First hole band in a continuum model of twisted bilayer MoTe₂ at 3°, with a 2 meV bias

Take a moiré period of 6.7 nm and a mass of 0.6 mₑ, rounded so that a wave p = (h, j), in reciprocal vectors 60° apart, costs 74|p|² = 74(h² + hj + j²) meV. Summing over g = (1, 0), (−1, 1), (0, −1), and with illustrative couplings, one valley's holes see −10 Σ cos(g·r + 128°) + 1 in layer 1 and −10 Σ cos(g·r − 128°) − 1 in layer 2. Tunnelling out of layer 2 multiplies by −24 Σ exp(iq·r), over q = (−1/3, −1/3), (2/3, −1/3), (−1/3, 2/3). Bloch vector k has p = k + G + K in layer 1 and k + G − K in layer 2, with K = (1/3, 1/3). G is any reciprocal vector. With bands E₁(k) ≤ E₂(k) ≤ …, bound the first one's width W and the gap Δ = min E₂ − max E₁, and test whether the band is topological.

Bounds not marked as approximate are rounded outwards (lower ones down, upper ones up), scaled squared distances up and margins down. Percentages and bounds on W and Δ come from the printed numbers.

The potential is at least −30.8 and the tunnelling at most 72 in norm, so H ≥ 74|p|² − 102.8. Using that on the waves beyond a cutoff, in the Schur complement, gives a lower matrix to set against Ritz's. At Γ and ±K, combine each wave with its turns by 120°, which takes (1, 0) to (−1, 1), and by 240°, weighted by 1, ωᵐ and ω²ᵐ, with ω = exp(2πi/3). H conserves this rotation index m, and the waves with |p|² ≤ 1/3 give these small matrices:

k | m | layer: diagonal entry | size of coupling | lowest level ≤ | with more waves
Γ | 0 | 1: 74/3 + 1 − 10 cos 128° ≈ 31.82; 2: 74/3 − 1 − 10 cos 128° ≈ 29.82 | 48 | −17.1 | [−20.0, −19.9]
Γ | 1 | 1: 74/3 + 1 − 10 cos 248° ≈ 29.41; 2: 74/3 − 1 − 10 cos 248° ≈ 27.41 | 24 | 4.4 | [−3.4, −3.3]
Γ | 2 | 1: 74/3 + 1 − 10 cos 8° ≈ 15.76; 2: 74/3 − 1 − 10 cos 8° ≈ 13.76 | 24 | −9.2 | [−11.2, −11.1]
K | 0 | 1: 74/3 + 1 − 10 cos 128° ≈ 31.82; 2: −1 | 24√3 | −29.2 | [−31.5, −31.4]
K | 1 | 1: 74/3 + 1 − 10 cos 8° ≈ 15.76 | – | 15.8 | [0.4, 0.5]
K | 2 | 1: 74/3 + 1 − 10 cos 248° ≈ 29.41 | – | 29.5 | [8.4, 8.5]
−K | 0 | 1: 1; 2: 74/3 − 1 − 10 cos 128° ≈ 29.82 | 24√3 | −28.5 | [−30.9, −30.8]
−K | 1 | 2: 74/3 − 1 − 10 cos 8° ≈ 13.76 | – | 13.8 | [−1.0, −0.9]
−K | 2 | 2: 74/3 − 1 − 10 cos 248° ≈ 27.41 | – | 27.5 | [7.4, 7.5]

In the whole zone |k| ≤ 1/√3, and one lower matrix serves for all levels below 2 if the omitted waves lie higher:

waves | omitted waves at least | upper − lower for E₁ and E₂ at the corners
24 | 74(√(13/3) − 1/√3)² − 102.8 ≈ 65 | up to about 0.37
42 | 74(√(19/3) − 1/√3)² − 102.8 ≈ 175 | up to about 0.0024

The rotations and a mirror with complex conjugation leave 1/6 of the zone, a triangle with corners Γ = (0, 0), K′ = (2/3, −1/3) and K = (1/3, 1/3) (K′ is equivalent to −K). Cut it into cells, and let μ ≤ E₁ be the lower matrix's least eigenvalue. For any point c, μ − 74|k − c|² is concave in k, so its least value at the corners bounds the whole cell. With rounded entries, four triangles give E₁ ≥ −34.5:

corners | μ there | c | 74 × squared distance to c | least difference
Γ, (1/3, −1/6), (1/6, 1/6) | −20.0, −27.6, −27.9 | (0.25, 0.01) | 4.9, 1.8, 1.4 | −29.4
(1/6, 1/6), (1/3, −1/6), K | −27.9, −27.6, −31.5 | (0.33, 0.14) | 1.8, 6.9, 2.9 | −34.5
(1/3, −1/6), (1/2, 0), K | −27.6, −30.2, −31.5 | (0.33, 0.14) | 6.9, 1.9, 2.9 | −34.5
(1/3, −1/6), K′, (1/2, 0) | −27.6, −30.9, −30.2 | (0.59, −0.19) | 4.5, 1.2, 2.1 | −32.3

From above, freeze each cell's lowest state at its centre. Its energy is convex in k, so the corners prove E₁ ≤ −17.4:

corners | frozen state's energy there
Γ, (1/6, −1/12), (1/6, 1/6) | −17.4, −21.5, −25.6
(1/6, −1/12), (1/3, −1/6), (1/6, 1/6) | −22.4, −25.8, −24.1
(1/6, 1/6), (1/3, −1/6), K | −27.3, −20.9, −28.7
(1/3, −1/6), K′, K | −25.5, −26.0, −21.2

E₂ is bounded from below like E₁, after adding to the lower matrix a large multiple of the projector on the centre's lowest state, which has rank one. Conversely, E₁ ≤ −31.4284 at K, E₁ ≥ −19.9769 at Γ and E₂ ≤ −11.1890 at Γ, so Δ ≤ 8.7879 and W ≥ 11.4515. The slack is the distance to that, as a share of it. Now bisect the worst cell repeatedly, each half keeping its parent's bound if that is better. Here the corner values and distances aren't rounded.

triangles, at most | min E₁ ≥ | max E₁ ≤ | min E₂ ≥ | W ≤ | slack | time
4 | −34.4 | −17.4 | −12.8 | 17.0 | 48% | 0.1 s
16 | −31.462 | −19.975 | −11.195 | 11.487 | 0.31% | 0.5 s
64 | −31.4289 | −19.9755 | −11.1950 | 11.4534 | 0.017% | 1.1 s

So 11.4515 ≤ W ≤ 11.4534 and 8.7805 ≤ Δ ≤ 8.7879 meV. The band is isolated, with Δ/W ≥ 0.76, and has m = 0, 0 and 0 at Γ, K and −K. Up to sign, their sum is the Chern number modulo 3, so that is a multiple of 3, perhaps zero.

As the phase varies from its 128°, these are the lowest state's m and the least margin by which it lies below the next:

phase | Γ | K | −K
10° | 0, by 37 | 0, by 52 | 0, by 51
40° | 0, by 32 | 0, by 48 | 0, by 46
70° | 0, by 23 | 0, by 41 | 0, by 39
100° | 0, by 14 | 0, by 35 | 0, by 33
130° | 0, by 8.4 | 0, by 31 | 0, by 29
160° | 0, by 6.3 | 0, by 31 | 0, by 29